Rydberg blockade on an 8×8 array, at detuning Δ = 0.5

64 atoms sit on a square grid of spacing 1:
  1  2  3  4  5  6  7  8
  9 10 11 12 13 14 15 16
 17 18 19 20 21 22 23 24
 25 26 27 28 29 30 31 32
 33 34 35 36 37 38 39 40
 41 42 43 44 45 46 47 48
 49 50 51 52 53 54 55 56
 57 58 59 60 61 62 63 64
A radius of 1.2 blockades 112 pairs. No such pair may be doubly excited. In units of half the Rabi frequency, H = −Σ σˣᵢ − Δk on the allowed configurations, where k counts excited atoms and Δ = 0.5. Bound the lowest energy E₀.

Bounds, including those on Hψ/ψ, ⟨k⟩ and the cliques' levels, are rounded outwards (lower ones down, upper ones up). Widths come from the printed bounds.

Keeping the blockade only inside the cliques {1,2}, {3,11}, {4,5}, {6,14}, {7,15}, {8,16}, {9,10}, {12,20}, {13,21}, {17,25}, {18,19}, {22,30}, {23,24}, {26,27}, {28,36}, {29,37}, {31,39}, {32,40}, {33,41}, {34,35}, {38,46}, {42,50}, {43,44}, {45,53}, {47,55}, {48,56}, {49,57}, {51,52}, {54,62}, {58,59}, {60,61}, {63,64} enlarges the space, which can only lower the energy. Each clique is then a superatom whose drive grows as √size, with lowest level −(0.5 + √(0.25 + 4×2))/2 > −1.687, so E₀ ≥ −32×1.687 = −53.984. Keeping it inside the larger parts {1…21}, {22…42} and {43…64}, with 11,834, 12,937 and 17,767 states, certified diagonalization gives E₀ ≥ −14.383 − 14.445 − 14.660 = −43.488.

Off-diagonal elements are ≤ 0, so E₀ ≥ min Hψ/ψ for any ψ > 0 (Barta). The N(k) configurations with k excitations leave at most F(k) atoms free to be excited. Take ψ = 0.84ᵏ. Then Hψ/ψ (last column) is lowest for an excited set that leaves the most free:
k | N | F | −k/0.84 − 0.5k − 0.84F ≥
0 | 1 | 64 | −53.76
1 | 64 | 61 | −52.94
2 | 1904 | 58 | −52.11
3 | 35,012 | 56 | −52.12
4 | 446,421 | 54 | −52.13
5 | 4,197,456 | 51 | −51.3
6 | 30,222,074 | 49 | −51.31
7 | 170,842,828 | 47 | −51.32
8 | 771,464,278 | 45 | −51.33
9 | 2,817,340,064 | 43 | −51.34
10 | 8,395,593,732 | 40 | −50.51
11 | 20,549,001,380 | 38 | −50.52
12 | 41,508,514,090 | 36 | −50.53
13 | 69,441,390,292 | 34 | −50.54
14 | 96,464,506,692 | 32 | −50.55
15 | 111,494,429,212 | 30 | −50.56
16 | 107,397,352,534 | 28 | −50.57
17 | 86,350,284,668 | 26 | −50.58
18 | 58,049,603,538 | 24 | −50.59
19 | 32,696,134,292 | 22 | −50.6
20 | 15,470,473,563 | 21 | −51.45
21 | 6,170,092,456 | 19 | −51.46
22 | 2,083,002,968 | 17 | −51.48
23 | 598,240,868 | 15 | −51.49
24 | 146,995,468 | 13 | −51.5
25 | 31,081,256 | 11 | −51.51
26 | 5,681,732 | 10 | −52.36
27 | 898,016 | 8 | −52.37
28 | 121,316 | 6 | −52.38
29 | 13,544 | 4 | −52.39
30 | 1166 | 3 | −53.24
31 | 68 | 1 | −53.25
32 | 2 | 0 | −54.1
So this ψ gives E₀ ≥ −54.10. From above, ψ = 0.8ᵏ weights the rows by N×0.64ᵏ, mostly k = 8 (1.8%), k = 9 (4.2%), k = 10 (7.9%), k = 11 (12.4%), k = 12 (16.1%), k = 13 (17.2%), k = 14 (15.3%), k = 15 (11.3%), k = 16 (7.0%), k = 17 (3.6%) and k = 18 (1.5%). The unrounded weights give ⟨k⟩ ≥ 12.9036, so E₀ ≤ −(0.5 + 2/0.8)⟨k⟩ ≤ −38.71.

Now let ψ be any function of k. Barta gives E₀ ≥ −50.84 if every ratio r(k) = ψ(k+1)/ψ(k) has F(k)r(k) ≤ 50.84 − 0.5k − k/r(k−1). Rounding each down:
  r(0) = 50.84/64 → 0.7943
  r(1) = (50.84 − 0.5 − 1/0.7943)/61 → 0.8046
  r(2) = (50.84 − 1 − 2/0.8046)/58 → 0.8164
  r(3) = (50.84 − 1.5 − 3/0.8164)/56 → 0.8154
  then 0.8136, 0.8273, 0.8283, 0.8274, 0.826, 0.8242, 0.8426, 0.8496, 0.8532, 0.8559, 0.8588, 0.8624, 0.8673, 0.8745, 0.8857, 0.904, 0.8912, 0.8829, 0.8777, 0.8756, 0.8792, 0.9004, 0.8963, 0.902, 0.9663, 1.5821, 5.6259, 29.8297
and finally 50.84 − 16 − 32/29.8297 ≈ 34 ≥ 0. This is a tridiagonal eigenproblem with squared off-diagonals (k+1)F(k) = 64, 122, 174, 224, 270, 306, 343, 376, 405, 430, 440, 456, 468, 476, 480, 480, 476, 468, 456, 440, 441, 418, 391, 360, 325, 286, 270, 224, 174, 120, 93, 32. Rayleigh's upper bound replaces F(k) by its mean (k+1)N(k+1)/N(k), giving 64, 119, 165, 204, 235, 259, 277, 289, 296, 298, 296, 291, 283, 272, 260, 247, 232, 218, 203, 189, 176, 163, 152, 142, 132, 124, 115, 106, 93.9, 77.5, 56.0, 30.1.

Barta's and Rayleigh's bounds, each optimized separately, with parameters counted after symmetry and widths relative to the 22.78 that driving provably gains below −16:
  ψ(k), from the two tridiagonal eigenvalues (32 parameters, 1 s): [−50.84, −38.78], 53%
The larger parts do better from below, and narrow that to [−43.488, −38.78], 21%.

Elsewhere ψ(k) gives [−13.97, −13.10] at Δ = −4, [−42.49, −33.13] at Δ = 0, [−83.82, −74.83] at Δ = 2 and [−641.66, −641.49] at Δ = 20. For large Δ the ends approach −32Δ − 32/Δ and −32Δ − 30.1/Δ.